Bounds on ground-state correlations in the spinless t–V model on the square bilayer at n = 1/2

Spinless fermions move on an infinite two-dimensional lattice with sites A and B in each cell. Each cell's bonds, with the far end's cell offset in brackets, are of two types:
  α: A–A(1,0), B–B(1,0), A–A(0,1), B–B(0,1), with t = 1, V = 1
  β (between the layers): A–B, with t = 0.7, V = 0.7
Each site has five bonds.

  H = Σ_bonds [−t T_ij + V q_i q_j],

with T_ij = c†_i c_j + h.c. and q_i = n_i − ½. There are n = 1/2 fermions per site, or 1 per cell, and e is the ground-state energy per site. What can be proved about ⟨q(A00) q(B00)⟩ and ⟨T(A00,B00)⟩ and about other local means, in any ground state averaged over the translations and point symmetries of H? Sites are named by position, so B10 is site B of cell (1,0).

Bounds and proved ranges are rounded outwards (lower ends down, upper ends up). Percentages and ratios come from the printed numbers.

Averaging also over the particle–hole symmetry changes none of the means bounded here. The state's expectation values (moments) have the given density, and obey four more kinds of constraint. Minimizing and maximizing a mean over all symmetric moments that do so is a semidefinite program, whose dual certifies the range.

Positivity: ⟨O†O⟩ ≥ 0 for every O on one bond, and for all linear combinations of the following. Operators are taken from windows: those of radius 0 to 3, counted in bonds, around the sites A00 B00 hold 2, 10, 26 and 50 sites. The largest supplies c_i. That of radius 2 supplies n_i; c†_i c_j; c_i c_j; q_i c_j. Here a pair i, j is a bond. Adjoints are included. Positivity is also imposed for all O on the sites A00 B00 A01 B01 A10 B10 A11. These involve 465 moments and give e ≥ −1.0981.

Energy: a ground state lies below every trial state. Uncorrelated sites, filled at random, have energy 0. A Hartree–Fock state in a doubled cell (densities that differ by up to 0.67 on equivalent sites) gives e ≤ −1.0311. Separate strips holding 13/15 of the bonds, in matrix-product states of bond dimension 50, give e ≤ −0.9414. So the moments' energy is held below −1.0311.

Stationarity: ⟨[H, O]⟩ = 0 for every number-conserving O. A search among O of low degree gave no independent equations with no new moments.

Stability: the state is a ground state of H − μN for some chemical potential μ, so ⟨O†[H − μN, O]⟩ ≥ 0. This is imposed for linear combinations of one-site operators from the window of radius 2. Particle–hole symmetry allows μ = 0, so they may add or remove particles. For Hermitian O it is the sum rule ⟨[O, [H, O]]⟩ ≥ 0:
  O = q(A00) gives 0.7⟨T(A00,B00)⟩ + 4⟨T(A00,A01)⟩ ≥ 0.

The table has the proved ranges as constraints are added, and then as some are weakened again.
constraints | ⟨q(A00) q(B00)⟩ | ⟨T(A00,B00)⟩ | seconds
single bonds and energy | −0.250 to 0.250 | −1.000 to 1.000 | <0.1
positivity and energy | −0.194 to 0.070 | −0.059 to 0.494 | 4
+ stationarity | −0.194 to 0.070 | −0.059 to 0.494 | 4
+ stability | −0.194 to 0.070 | −0.059 to 0.494 | 4
no energy ceiling | −0.248 to 0.214 | −0.290 to 0.776 | 4
no energy ceiling and no stability | −0.250 to 0.250 | −1.000 to 1.000 | 2
For ⟨q(A00) q(B00)⟩, stationarity leaves the range as it is. With no ceiling it is 1.8 times as wide, and there stability cuts 7.6% of the range. For ⟨T(A00,B00)⟩, stationarity leaves the range as it is. With no ceiling it is 1.9 times as wide, and there stability cuts 47% of the range.

With all constraints, the proved ranges are these, beside uncertified values.
mean | bonds apart | proved range | best trial state
⟨T(A00,B00)⟩ | 1 | −0.059 to 0.494 | 0.207
⟨T(A00,A01)⟩ | 1 | 0.247 to 0.421 | 0.320
⟨q(A00) q(B00)⟩ | 1 | −0.194 to 0.070 | −0.123
⟨q(A00) q(A01)⟩ | 1 | −0.196 to −0.052 | −0.138
⟨q(A00) q(A11)⟩ | 2 | −0.058 to 0.183 | 0.110
⟨q(A00) q(B01)⟩ | 2 | −0.097 to 0.179 | 0.112
⟨q(A00) q(A20)⟩ | 2 | −0.085 to 0.185 | 0.112

The energy itself is known to 6.5% of the 1.0311 gained over the uncorrelated sites: −1.0981 ≤ e ≤ −1.0311.